The mixture A₄B₄C₂ in a one-dimensional trap, with Gaussian forces

Four bosons A of mass 3, four bosons B of mass 2 and two bosons C of mass 1 move in ℝ, each with p²/2m + ½mx² (ħ = ω = 1). A pair at distance r has V = 0.2 exp(−r²/2.25) for AA, V = −0.6 exp(−r²/2.25) for AB, V = 0.4 exp(−r²/2.25) for AC, V = 0.2 exp(−r²/2.25) for BB, V = 0.2 exp(−r²/2.25) for BC and V = 0.2 exp(−r²/2.25) for CC. E is the ground-state energy.

Bounds, including those on the pairs' levels, are rounded outwards (lower ones down, upper ones up). The gap and percentages come from the printed numbers.

The total mass is 12 + 8 + 2 = 22. Post's identity makes H − 1/2 a sum of pair terms ½wp² + ½kr² + V, with k = mm′/22 and w = (m + m′)²/(22mm′). Bazley's projection certifies their levels.
pair | number | k | w | √(wk) | first order | level ≥
AA | 6 | 9/22 | 2/11 | 0.2727 | 0.1364 + 0.1757 | 0.3103
AB | 16 | 3/11 | 25/132 | 0.22727 | 0.1136 − 0.5125 | −0.4145
AC | 8 | 3/22 | 8/33 | 0.1818 | 0.0909 + 0.3170 | 0.3767
BB | 6 | 2/11 | 2/11 | 0.1818 | 0.0909 + 0.1664 | 0.2527
BC | 8 | 1/11 | 9/44 | 0.1364 | 0.0682 + 0.1549 | 0.2132
CC | 1 | 1/22 | 2/11 | 0.09091 | 0.0455 + 0.1455 | 0.1703
So E ≥ 0.5 + 6 × 0.3103 − 16 × 0.4145 + 8 × 0.3767 + 6 × 0.2527 + 8 × 0.2132 + 0.1703 = 2.1355.

The internal kinetic energy of A₄, B₄ and C₂ can be reshared, since any normalized mix of pᵢ − P/N, pⱼ − P′/N′ and two species' relative momentum is conjugate to r, with P and P′ their total momenta. A share s from N bosons of total mass M gives like pairs w = 4s/M, and n unlike pairs √w = Σ√(s(N − 1)²/Mn) + √((M + M′)²/22MM′n). A gives 0.304 (was 6/11) to AA, 0.675 (was 4/11) to AB and 0.021 (was 1/11) to AC; B gives 0.88 (was 6/11) to AB, 0.098 (was 4/11) to BB and 0.022 (was 1/11) to BC; C gives 0.497 (was 6/11) to AC, 0.393 (was 4/11) to BC and 0.11 (was 1/11) to CC (1.0 s to optimize).
pair | w, rounded down | √(wk) | first order | level ≥
AA | 0.304 × 1/3 ≥ 0.10133 | 0.2036 | 0.1018 + 0.1810 | 0.2812
AB | [√(0.675 × 3/64) + √(0.88 × 9/128) + √(25/2112)]² ≥ 0.28667 | 0.2796 | 0.1398 − 0.4973 | −0.3743
AC | [√(0.021 × 3/32) + √(0.497 × 1/16) + √(49/1056)]² ≥ 0.19011 | 0.1610 | 0.0805 + 0.3239 | 0.3711
BB | 0.098 × 1/2 ≥ 0.049000 | 0.09439 | 0.0472 + 0.1803 | 0.2232
BC | [√(0.022 × 9/64) + √(0.393 × 1/16) + √(25/704)]² ≥ 0.16063 | 0.1208 | 0.0604 + 0.1586 | 0.2085
CC | 0.11 × 2 ≥ 0.22000 | 0.1000 | 0.0500 + 0.1422 | 0.1731
Now E ≥ 0.5 + 6 × 0.2812 − 16 × 0.3743 + 8 × 0.3711 + 6 × 0.2232 + 8 × 0.2085 + 0.1731 = 2.3475.

From above take exp(−½Σar²), with a = 0.38 for AA, 0.42 for AB, 0.059 for AC, 0.15 for BB, 0.05 for BC and 0.02 for CC. A pair has ⟨r²⟩ = (1/2)R and ⟨exp(−r²/2.25)⟩ = (1 + R/2.25)^(−1/2), where R is its resistance in a network of conductances a. Modes within A have stiffness 4 × 0.38 + 4 × 0.42 + 2 × 0.059 = 3.318, within B have stiffness 4 × 0.42 + 4 × 0.15 + 2 × 0.05 = 2.38 and within C have stiffness 4 × 0.059 + 4 × 0.05 + 2 × 0.02 = 0.476. Energies are rounded up.
pair | R | (1/4)a(1/m + 1/m′) | (1/4)kR | ⟨V⟩ | all such pairs
AA | 2/3.318 ≈ 0.6028 | 0.06334 | 0.06165 | 0.17762 | 1.81566
AB | (3/4)/3.318 + (3/4)/2.38 + 1/6.9365 ≈ 0.68533 | 0.08750 | 0.04673 | −0.52530 | −6.25712
AC | (3/4)/3.318 + (1/2)/0.476 + 1/0.8495 ≈ 2.4536 | 0.01967 | 0.08365 | 0.27666 | 3.03984
BB | 2/2.38 ≈ 0.8403 | 0.03750 | 0.03820 | 0.17066 | 1.47816
BC | (3/4)/2.38 + (1/2)/0.476 + 1/0.8410 ≈ 2.5546 | 0.01875 | 0.05806 | 0.13687 | 1.70944
CC | 2/0.476 ≈ 4.202 | 0.01000 | 0.04775 | 0.11811 | 0.17586
With the centre of mass, E ≤ 2.4619.

So 2.3475 ≤ E ≤ 2.4619. The gap 0.1144 is 0.82% of the trial state's Σ|⟨V⟩| = 13.9, and resharing closed 65% of Post's. Gaussians of the unrounded widths overshoot the reshared levels by totals of 0.0006 for AA, 0.0049 for AB, 0.0686 for AC, 0.0014 for BB, 0.0172 for BC and 0.0059 for CC, leaving 0.0158 for the trial state's extra kinetic energy and rounding. Attraction wins, as E is below the free 5. Without the trap this state has internal energy −0.566 or less, so some of the atoms bind by themselves.

Changing only AB gives:
V for AB | A's share to AB | Post | reshared | upper
0.6 exp(−r²/2.25) | 0.15 | 18.199 | 18.257 | 18.484
−0.3 exp(−r²/2.25) | 0.59 | 6.412 | 6.527 | 6.634
−1.2 exp(−r²/2.25) | 0.777 | −6.599 | −6.180 | −6.055